Closed-form bounds for a C₂₄H₁₈ hydrocarbon with four hexagons in the Hubbard model

The molecule is C₂₄H₁₈, with the SMILES C(=Cc1ccccc1-c1ccccc1)c1ccc2ccccc2c1. Its 24 carbons, numbered in that order, have one π orbital each, and the 27 bonds are 1–2–…–14, 15–16–…–24, 1–15, 3–8, 9–14, 15–24 and 18–23. The Hamiltonian is H = −t Σ hᵢⱼ + U Σ nᵢ↑nᵢ↓, where hᵢⱼ = Σσ (c†ᵢσ cⱼσ + h.c.) hops along a bond. Here t = 1 and U = 6, so energies are in units of t.

We bracket E₀, the lowest energy of this finite lattice model with 24 π electrons, from the bond graph and its spectrum. Working figures are rounded, while bounds come from interval arithmetic.

Bounds are rounded outwards (lower ones down, upper ones up), and working figures to the nearest. Gaps and percentages come from the printed bounds, and a percentage after “at least” is rounded down.

The graph is bipartite, with the 12 atoms 1, 3, 5, 7, 9, 11, 13, 16, 18, 20, 22 and 24 on one sublattice and 12 on the other, so by Lieb's theorem the ground state has spin 0. Its adjacency matrix A has no zero eigenvalues, and the eigenvalues are ±x, where y = x² solves y¹² − 27y¹¹ + 315y¹⁰ − … + 144 = 0. So x = 2.3734, 2.3167, 1.9696, 1.8037, 1.4142, 1.3192, 1.2856, 1.0928, 1, 0.7899, 0.6840 and 0.4338. Dropping the repulsion gives E₀ ≥ −2Σx ≥ −32.966.

Langer and Mattis's bound splits H − 36 by spin, into two copies of Tσ + 1.5Σsᵢ(nᵢσ − ½), where Tσ is one spin's hopping and sᵢ = 2nᵢ,−σ − 1 = ±1 is conserved. With s the diagonal matrix of those signs, each is at least −½tr√(A² + 2.25 − 1.5(As + sA)). Changing sign on one sublattice reverses only the last term, so by concavity it can be dropped:
E₀ ≥ 36 − tr√(A² + 2.25) ≈ 36 − 2(2.8077 + 2.7599 + 2.4757 + 2.3459 + 2.0615 + 1.9976 + 1.9755 + 1.8559 + 1.8028 + 1.6953 + 1.6486 + 1.5615) = −13.9758, and the certified bound is E₀ ≥ −13.976.

Counting closed walks avoids the eigenvalues. From tr A² = 54, Jensen's inequality gives E₀ ≥ 36 − 24√(9/4 + 2.25) ≥ −14.912. The graph has 27 bonds, 36 two-bond paths, 48 three-bond paths, six three-armed stars and four 6-cycles, so tr A⁴ = 2×27 + 4×36 = 198 and tr A⁶ = 2×27 + 12×36 + 6×48 + 12×6 + 12×4 = 894. The Gauss rule with these moments of y = x² has nodes at the roots of 51y² − 299y + 252, 1.0204 and 4.8423, with weights 16.2787 and 7.7213. It can only overestimate √(y + 2.25), whose fourth derivative is negative, so E₀ ≥ −14.002, which recovers 97% of the 0.936 that Jensen lost.

For upper bounds, let the two spins fill the negative levels of −A with opposite staggered potentials ±Δ. At Δ = 2.6, with ω = √(x² + Δ²), each eigenvalue ±x contributes −x²/ω to the hopping energy and Δ/ω to the total staggered moment.

x | eigenvalues | ω | x²/ω | Δ/ω
2.3734 | 2 | 3.5204 | 1.6001 | 0.7386
2.3167 | 2 | 3.4824 | 1.5412 | 0.7466
1.9696 | 2 | 3.2618 | 1.1893 | 0.7971
1.8037 | 2 | 3.1644 | 1.0281 | 0.8216
1.4142 | 2 | 2.9597 | 0.6757 | 0.8785
1.3192 | 2 | 2.9155 | 0.5969 | 0.8918
1.2856 | 2 | 2.9005 | 0.5698 | 0.8964
1.0928 | 2 | 2.8203 | 0.4234 | 0.9219
1.0000 | 2 | 2.7857 | 0.3590 | 0.9333
0.7899 | 2 | 2.7173 | 0.2296 | 0.9568
0.6840 | 2 | 2.6885 | 0.1740 | 0.9671
0.4338 | 2 | 2.6359 | 0.0714 | 0.9864

The hopping energy is −16.9170, and the moment per atom is m = 0.87801. Each atom's double occupancy is (1 − mᵢ²)/4, and uneven moments only lower the total, so this spin-density wave's repulsion is at most 36(1 − m²) ≈ 8.2475, and E₀ ≤ −8.669. A self-consistent unrestricted determinant reaches −8.684, with |n↑ − n↓| = 0.89 (1, 2, 4, 5, 6, 7, 10, 11, 12, 13, 14, 16, 17, 19, 20, 21, 22, 24), 0.85 (8) and 0.84 (3, 9, 15, 18, 23) on the atoms in brackets.

A product of singlets puts the six-electron ground state on the hexagons {3, 4, 5, 6, 7, 8}, {9, 10, 11, 12, 13, 14} and {15, 16, 17, 18, 23, 24} (at most −2.6485 each) and the two-electron one on 1–2, 19–20 and 21–22 (3 − √13 = −0.6056 each). The other six bonds average to zero, so E₀ ≤ −9.762.

With the product of singlets, −13.976 ≤ E₀ ≤ −9.762, a gap of 43% of that state's binding energy from separate atoms. A matrix-product state of bond dimension 200 reaches −11.175, so at least 33% of that gap is on the upper side. Redoing the closed-form constructions at other U, with Δ retuned (to 0, the free determinant, for U ≤ 2), gives:

U | E₀ ≥ | ≤ spin-density wave | ≤ product of singlets | gap to the best of these
0.5 | −30.139 | −29.965 | −27.122 | 0.58%
1 | −27.642 | −26.965 | −24.487 | 2.5%
2 | −23.507 | −20.965 | −19.936 | 12%
4 | −17.716 | −12.476 | −13.491 | 31%
8 | −11.427 | −6.606 | −7.560 | 51%
16 | −6.410 | −3.356 | −3.919 | 64%